Quantum Max Cut on a cuboctahedron

On 12 qubits, hᵢⱼ = (1 − SWAPᵢⱼ)/2 projects on a singlet. Bound the top eigenvalue λ of Σ hᵢⱼ over the 24 edges 1–2, 1–3, 1–6, 1–7, 2–3, 2–8, 2–9, 3–4, 3–5, 4–5, 4–9, 4–10, 5–6, 5–11, 6–7, 6–11, 7–8, 7–12, 8–9, 8–12, 9–10, 10–11, 10–12, 11–12.

Bounds are rounded outwards (lower ones down, upper ones up). Percentages come from the printed bounds, and the share of λ that the matching achieves is rounded down.

Any state's score bounds λ from below. A maximum cut, {1,3,4,6,8,9,11,12} | {2,5,7,10}, misses 1–3, 1–6, 3–4, 4–9, 6–11, 8–9, 8–12, 11–12, and scores 16/2 as a product state. Singlets on the matching 1–7, 2–9, 3–5, 4–10, 6–11, 8–12 leave 1/4 on the other edges, and score 6 + 18/4 = 10.5.

From above, a star of d edges has Σh ≤ (d+1)/2, so the positive parts of 2⟨h⟩ − 1 form a fractional matching. Its dual, yᵢ + yⱼ ≥ 1 with y = 1/2 on every vertex, gives λ ≤ (24 + 6)/2 = 15.

Squares of Hermitian operators are nonnegative, and expand by h² = h and {hᵢⱼ, hᵢₖ} = (hᵢⱼ + hᵢₖ − hⱼₖ)/2. Images are under the 48 symmetries generated by (1 2)(4 5)(6 9)(7 8)(10 11), (2 3)(4 9)(5 8)(6 7)(11 12) and (1 6 11 10 9 2)(3 7 5 12 4 8).
  (3 − 2(h₁,₂ + h₁,₃ + h₂,₃))² = 9 − 6(h₁,₂ + h₁,₃ + h₂,₃), weight 1, 8 images
The weighted sum is ≥ 0, with constant 8×9 = 72. Each coefficient of −h should reach 6:
  24 edges like 1–2: 6
So λ ≤ 72/6 = 12.

Diagonalization certifies 11.4448 ≤ λ ≤ 11.4449. Measured from the lower end, the stars are 31% off and these squares 4.9%. At level k of a hierarchy, a semidefinite program finds the best sum of squares of degree-k polynomials in Paulis or swaps:
  Pauli level 1 (4 moments): λ ≤ 15.0001, 31% off
  swap level 1 (51 moments): λ ≤ 12.0001, 4.9% off
  Pauli level 2 (51 moments, 0.2 s): λ ≤ 11.8451, 3.5% off
  swap level 1 plus products of two edges (290 moments, 1 s): λ ≤ 11.4617, 0.15% off

Uncertified ⟨h⟩ at swap level 1 (in brackets, the top eigenstate), for one edge of each symmetry class: 0.50 (0.48) on 1–2.

Total spin 6 scores 0. For each lower total spin S, the top eigenvalue, and its bound from swap level 1 with ⟨hS²⟩ = S(S+1)⟨h⟩ imposed:
  S = 5, irrep [11,1], dimension 12 − 1 = 11: 3; bound 3.521
  S = 4, irrep [10,2], dimension 66 − 12 = 54: 6.000; bound 6.542
  S = 3, irrep [9,3], dimension 220 − 66 = 154: 8.631; bound 8.920
  S = 2, irrep [8,4], dimension 495 − 220 = 275: 10.369; bound 10.704
  S = 1, irrep [7,5], dimension 792 − 495 = 297: 11.062; bound 11.888
  S = 0, irrep [6,6], dimension 924 − 792 = 132: 11.445; bound 11.999
Only S = 0 and 1 have bounds reaching λ.

By the printed squares alone, the matching achieves 10.5/12 ≥ 87.5% of λ.